Ground-state bootstrap of an anharmonic well in a magnetic field

A spinless particle of unit mass and charge moves in ℝ², with ħ = 1, in a uniform field B = 3 across the plane. H = ½(p − A)² + V, with A = ½B(−y, x) and
  V = x² + x⁴ − 0.5y² + y⁴ + 2x³.
Bound the ground energy E₀ on both sides.

Bounds, including those on V and trial energies, are rounded outwards (lower ones down, upper ones up). Widths, growth factors and percentages come from the printed numbers, and keep two significant digits.

Expanded,
  H = 0.5p_x² + 0.5p_y² − 1.5xp_y + 1.5yp_x + x⁴ + y⁴ + 2x³ + 2.125x² + 0.625y².
Means are averaged over the symmetry y → −y with complex conjugation. The equations of motion are
  i[H, x] = p_x + 1.5y
  i[H, y] = p_y − 1.5x
  i[H, p_x] = 1.5p_y − 4x³ − 6x² − 4.25x
  i[H, p_y] = −1.5p_x − 4y³ − 1.25y
and stationarity gives
  O = y: ⟨p_y⟩ − 1.5⟨x⟩ = 0
  O = p_x: 1.5⟨p_y⟩ − 4⟨x³⟩ − 6⟨x²⟩ − 4.25⟨x⟩ = 0
  O = xy: ⟨xp_y⟩ + ⟨yp_x⟩ − 1.5⟨x²⟩ + 1.5⟨y²⟩ = 0
  O = xp_x: ⟨p_x²⟩ + 1.5⟨xp_y⟩ + 1.5⟨yp_x⟩ − 4⟨x⁴⟩ − 6⟨x³⟩ − 4.25⟨x²⟩ = 0
  O = yp_y: ⟨p_y²⟩ − 1.5⟨xp_y⟩ − 1.5⟨yp_x⟩ − 4⟨y⁴⟩ − 1.25⟨y²⟩ = 0
No operator lowers the ground energy, so ⟨O†[H, O]⟩ ≥ 0:
  O = x − iy: −⟨xp_y⟩ + ⟨yp_x⟩ + 1.5⟨x²⟩ + 1.5⟨y²⟩ + 1 ≥ 0
  O = p_x + ip_y: −1.5⟨p_x²⟩ − 1.5⟨p_y²⟩ + 4⟨x³p_y⟩ − 4⟨y³p_x⟩ + 6⟨x²p_y⟩ + 4.25⟨xp_y⟩ − 1.25⟨yp_x⟩ + 6⟨x²⟩ + 6⟨y²⟩ + 6⟨x⟩ + 2.75 ≥ 0
  O = p_x − ip_y: 1.5⟨p_x²⟩ + 1.5⟨p_y²⟩ − 4⟨x³p_y⟩ + 4⟨y³p_x⟩ − 6⟨x²p_y⟩ − 4.25⟨xp_y⟩ + 1.25⟨yp_x⟩ + 6⟨x²⟩ + 6⟨y²⟩ + 6⟨x⟩ + 2.75 ≥ 0
  O = p_x − ix: −⟨p_x²⟩ + 1.5⟨xp_y⟩ − 1.5⟨yp_x⟩ − 4⟨x⁴⟩ − 6⟨x³⟩ + 1.75⟨x²⟩ + 6⟨x⟩ + 2.625 ≥ 0
  O = p_y − iy: −⟨p_y²⟩ + 1.5⟨xp_y⟩ − 1.5⟨yp_x⟩ − 4⟨y⁴⟩ + 4.75⟨y²⟩ + 1.125 ≥ 0

The lowest Landau level and V ≥ −0.063, which a sum of squares proves, give E₀ ≥ 1.437. With mixed moments, H equals 1.42 + v†Gv, where the positive pivots of G's Gaussian elimination show that it is a sum of squares:
  v = (p_y, ip_x, y², x², iy, x, 1), G = [0.5, −0.47, 0, 0, −0.79, −0.75, 0; −0.47, 0.5, 0, 0, 0.75, 0.79, 0.044; 0, 0, 1, 0, 0, 0, −0.32; 0, 0, 0, 1, 0, 1, −0.07; −0.79, 0.75, 0, 0, 1.265, 1.2, 0; −0.75, 0.79, 0, 1, 1.2, 2.265, 0; 0, 0.044, −0.32, −0.07, 0, 0, 0.16], pivots ≈ 0.50, 0.058, 1.0, 1.0, 0.016, 0.015, 0.014
So E₀ ≥ 1.42.

By themselves, squares O†O with O above weight 2 add nothing, since their leading terms can't cancel. They count in the rows that impose both ⟨O†O⟩ ≥ 0 and ⟨O†[H, O]⟩ ≥ 0. The weights are 1 for x and y and 2 for each momentum. The table has the least and greatest ⟨H⟩ that the constraints allow, for all O up to a weight, from exactly checked semidefinite duals. The width between them is relative to E₀ − min V ≈ 1.79.

constraints | free moments | lower | upper | width | seconds
squares only | 16 | 1.44 | none | — | 0.02
both, weight 2 | 13 | 1.44 | 2.21 | 0.43 | 0.04
both, weight 3 | 27 | 1.7275 | 1.794 | 0.037 | 0.1
both, weight 4 | 43 | 1.730811 | 1.7321 | 7.2×10⁻⁴ | 0.4
both, weight 5 | 70 | 1.73084081 | 1.7308456 | 2.7×10⁻⁶ | 2
both, weight 6 | 99 | 1.73084095 | 1.73084099 | 2.2×10⁻⁸ | 11

A trial state with 46 oscillator states a mode gives E₀ ≤ 1.73084097. With constraints left out at weight 4, each bound's distance from the opposite end of the best interval, [1.73084095, 1.73084097], grows by the factor in brackets:

restriction | lower | upper
momenta appear in no product | 1.695 (×1200) | 2.21 (×380)
no product of two momenta | 1.73052 (×11) | 1.7331 (×1.8)
no O above weight 2 mixes variables | 1.7278 (×100) | 1.746 (×12)
⟨O†[H, O]⟩ ≥ 0 only to weight 3, stationarity kept | 1.7275 (×110) | 1.794 (×50)
⟨O†O⟩ only to weight 3 | 1.7287 (×71) | 1.753 (×18)

With ⟨H⟩ at most the trial state's energy, the constraints bound other means, beside uncertified values.

mean of | certified at weight 4 | an optimum with squares only
L = xp_y − yp_x | [0.38095, 0.38169] | 0.38
x² + y² | [0.75478, 0.75529] | 0.88
x | [−0.50023, −0.49977] | −0.50
x² − y² | [0.24971, 0.25024] | 0.25
(x² + y²)² | [1.04947, 1.05048] | 1.09

The trial states (x + iy)ᵐ exp(−(x² + y²)/4v) have energies
  m = 0: 0.25/v + 2.75v + 6v² ≤ 2.032 at v = 0.22
  m = 1: 0.5/v − 1.5 + 5.5v + 18v² ≤ 2.820 at v = 0.2
At B = 0, weight 4 and a trial state put the ground energy in [1.092019, 1.092061], so the diamagnetic shift is in [0.6387799, 0.6388220]. Keeping the zero-field state adds B²⟨x² + y²⟩/8 ≈ 1.018, which is 59% above the shift's upper bound. In other fields, at weight 4:

B | E₀ | ⟨xp_y − yp_x⟩
1.5 | [1.2680, 1.2698] | [0.1904, 0.1927]
4.5 | [2.35593, 2.35672] | [0.5691, 0.5735]
6 | [3.05396, 3.05476] | [0.7571, 0.7663]